One electron in He₄H⁸⁺, with neighbouring nuclei 0.8 bohr apart

Nuclei of charges 1, 2, 2, 2 and 2 are fixed at the apex and then round the base of a square pyramid with all edges 0.8 bohr. In atomic units and in the continuum, an electron has h = −∇²/2 − Σ Zₖ/rₖ. Bound its lowest level E.

Final and intermediate bounds are rounded outwards (lower ones down, upper ones up), with their coefficients and those of P rounded in the safe direction and distances between nuclei down. Gaps come from the printed bounds.

1. The united atom. With kinetic shares 1/9, 2/9, 2/9, 2/9, 2/9, h is an average of atoms of charge 9, so E ≥ −9²/2 = −40.5.

2. One function on each nucleus. With K = (κ² − ∇²)/2, each 1/rₖ is K/κ on e^(−κrₖ) and at most K/(2κ) on its K-orthogonal complement (Coulomb Sturmians). In K's inner product their normalized overlap is S = (1 + κd)e^(−κd) at distance d. So h's nth level is at least −κ²/2 if Σ Zₖ + λₙ ≤ 2κ, where λₙ is the nth largest eigenvalue of SₖₗZₗ.
At κ = 5.66, S is at most 0.0598 (d = 0.8) and 0.0123 (d = 0.8√2), and λ₁ is at most the largest row sum with the weights 0.37, 1, 1, 1, 1:
nucleus 1: 1 + (8·0.0598)/0.37 ≤ 2.293
nuclei 2, 3, 4 and 5: 2 + 4.37·0.0598 + 2·0.0123 ≤ 2.286
As 9 + 2.293 ≤ 2·5.66, E ≥ −5.66²/2 ≥ −16.02.

3. Sharing between pairs of nuclei. Take a charge 1/4 from each end of 1–2, 1–3, 1–4, 1–5 and a charge 7/4 from each end of 2–4, 3–5, and share the kinetic energy in proportion to charge. That makes h an average of diatomics h′ with charges 9/2 and 9/2. Rounding a length down only lowers the lowest level of h′ (Lieb and Simon). Let R be a diatomic's length, and r₁ and r₂ the distances to its ends. Put ξ = (r₁ + r₂)/R, η = (r₂ − r₁)/R, x = η² and ψ = (ξ + c)^σ·e^(−pξ)P(x), with σ = 9R/(2p) − 1. Then h′ψ/ψ + 2p²/R² = (GP/P − f)/(2r₁r₂), where y = 1/(ξ + c),
f = σ[2pc + σ + 1 − 2(p(c² − 1) + cσ)y + (σ − 1)(c² − 1)y²] and GP = (1 − x)(p²P − 2P′ − 4xP″) + 4xP′.
By Barta's inequality, P > 0 and GP ≥ P·max f prove that h′ is at least −2p²/R². P comes from the power series, and a polynomial is nonnegative on [0, 1] if its coefficients' running sums are.
R = 0.8, p = 2.33: σ = 7.2/4.66 − 1 ≈ 0.54506, and c = 0.89 gives f ≤ 3.103 + 0.052y² ≤ 3.118 for 0 < y ≤ 1/1.89. P = 1 + 1.155x + 0.347x² + 0.049x³ has GP − 3.118P = 0.0009 + 0.0061895x + 0.0015028x² + 0.2874058x³ − 0.2660161x⁴, with running sums 0.0009, 0.0070895, 0.0085923, 0.2959981, 0.029982. So h′ ≥ −2·2.33²/0.8² ≥ −16.97.
R = 1.13, p = 3.07: σ = 10.17/6.14 − 1 ≈ 0.65635, and c = 0.9 gives f ≤ 4.715 − 0.009y + 0.043y² ≤ 4.723 for 0 < y ≤ 1/1.9. P = 1 + 2.35x + 1.31x² + 0.34x³ has GP − 4.723P = 0.0019 + 0.004565x + 0.010974x² + 3.532027x³ − 3.204466x⁴, with running sums 0.0019, 0.006465, 0.017439, 3.549466, 0.345. So h′ ≥ −2·3.07²/1.13² ≥ −14.77.
Hence E ≥ −(2/9)·16.97 − (7/9)·14.77 = −13733/900 ≥ −15.26.

4. A trial state. Put (3 + 3s + s²)e^(−s) at the centre of charge, with s = 4.5r. Its kinetic energy is (3/22)·4.5², and its potential is 4.5·v(s), with v = 1/s − (1/s + 148/99 + 98s/99 + 4s²/11 + 2s³/27 + 2s⁴/297)e^(−2s).
Charge 1 at distance 0.8√(32/81): s ≤ 2.2628 and v ≥ 0.36533.
Charge 8 at distance 0.8√(41/81): s ≤ 2.5613 and v ≥ 0.34071.
So E ≤ (3/22)·4.5² − 4.5·(0.36533 + 8·0.34071) ≤ −11.14.

Result: −15.26 ≤ E ≤ −11.14. Relative to the trial state's total binding, 11.14, the gaps are 264% (united atom), 43.8% (Sturmians) and 37.0% (pairs of nuclei). A Gaussian basis gives −11.54 (uncertified), 3.72 above the lower bound and 0.4 below the upper. The nuclei repel by 24/0.8 + 8/(0.8√2) ≥ 37.07, so the total is at least 21.81, above the −2 of separated nuclei.

Second case. Nuclei of charges 1, 2, 2, 2 and 2 are fixed at the apex and then round the base of a square pyramid with all edges 1.65 bohr.

1. The united atom. As in the last case.

2. One function on each nucleus.
At κ = 5.51, S is at most 0.0012 (d = 1.65) and 0.0001 (d = 1.65√2), and λ₁ is at most the largest row sum with the weights 0.01, 1, 1, 1, 1:
nucleus 1: 1 + (8·0.0012)/0.01 = 1.96
nuclei 2, 3, 4 and 5: 2 + 4.01·0.0012 + 2·0.0001 ≤ 2.006
As 9 + 2.006 ≤ 2·5.51, E ≥ −5.51²/2 ≥ −15.181.

3. A ball around each nucleus. For any vector field F, −∇² ≥ div F − F². Take F outward, of size Z(1 − x²) with x = r/a, in disjoint balls of radius a, and zero outside. In a ball that leaves the potential −W, with W ≤ Z²(1 − x²)²/2 + 2Zx/a + Σ Zₖ/(dₖ − ax), summed over the other nuclei at distances dₖ. That sum is convex, so it lies below its chord. The resulting quartic is convex for x ≥ 0.6, and below that x² − x⁴/2 ≥ 0.82x². Outside the balls the attraction is harmonic, so it peaks on a surface, where it's below W. Hence E ≥ −max W.
Nucleus 1, a = 0.825: the chord runs from 8/1.65 ≤ 4.849 to 8/0.825 ≤ 9.697, so
W ≤ 5.349 + 7.273x − x² + x⁴/2 ≤ max(5.349 + 0.6·7.273 − 0.36·0.82, 12.122) = 12.122.
Nuclei 2, 3, 4 and 5, a = 0.825: the chord runs from 5/1.65 + 2/2.333 ≤ 3.888 to 5/0.825 + 2/1.508 ≤ 7.387, so
W ≤ 5.888 + 8.348x − 4x² + 2x⁴ ≤ max(5.888 + 0.6·8.348 − 0.36·3.28, 12.236) = 12.236.
So E ≥ −12.236.

4. A trial state. Put (3 + 3s + s²)e^(−s) at the centre of charge, with s = 2.7r. Its kinetic energy is (3/22)·2.7², and its potential is 2.7·v(s), with v = 1/s − (1/s + 148/99 + 98s/99 + 4s²/11 + 2s³/27 + 2s⁴/297)e^(−2s).
Charge 1 at distance 1.65√(32/81): s ≤ 2.8002 and v ≥ 0.32194.
Charge 8 at distance 1.65√(41/81): s ≤ 3.1696 and v ≥ 0.29494.
So E ≤ (3/22)·2.7² − 2.7·(0.32194 + 8·0.29494) ≤ −6.245.

Result: −12.236 ≤ E ≤ −6.245. Relative to the trial state's total binding, 6.245, the gaps are 549% (united atom), 143% (Sturmians) and 95.9% (balls). A Gaussian basis gives −6.673 (uncertified). The nuclei repel by 24/1.65 + 8/(1.65√2) ≥ 17.973, so the total is at least 5.737, above the −2 of separated nuclei.

Third case. Nuclei of charges 1, 2, 2, 2 and 2 are fixed at the apex and then round the base of a square pyramid with all edges 3 bohr.

1. The united atom. As in the last case.

2. A ball around each nucleus.
Nucleus 1, a = 1.5: the chord runs from 8/3 ≤ 2.667 to 8/1.5 ≤ 5.334, so
W ≤ 3.167 + 4.001x − x² + x⁴/2 ≤ max(3.167 + 0.6·4.001 − 0.36·0.82, 6.668) = 6.668.
Nuclei 2, 3, 4 and 5, a = 1.5: the chord runs from 5/3 + 2/4.242 ≤ 2.139 to 5/1.5 + 2/2.742 ≤ 4.063, so
W ≤ 4.139 + 4.591x − 4x² + 2x⁴ ≤ max(4.139 + 0.6·4.591 − 0.36·3.28, 6.73) = 6.73.
So E ≥ −6.73.

3. A trial state. Put e^(−s) at nucleus 2, with s = 2r. Its kinetic energy is (1/2)·2², and its potential is 2·v(s), with v = 1/s − (1/s + 1)e^(−2s).
Charge 2 at the centre: v = 1.
Charge 5 at distance 3: s = 6 and v ≥ 0.16665.
Charge 2 at distance 3√2: s ≤ 8.4853 and v ≥ 0.11785.
So E ≤ (1/2)·2² − 2·(2 + 5·0.16665 + 2·0.11785) ≤ −4.137.

Result: −6.73 ≤ E ≤ −4.137. Relative to the trial state's total binding, 4.137, the gaps are 879% (united atom) and 62.7% (balls). A Gaussian basis gives −4.284 (uncertified). The nuclei repel by 24/3 + 8/(3√2) ≥ 9.885, so the total is at least 3.155, above the −2 of separated nuclei.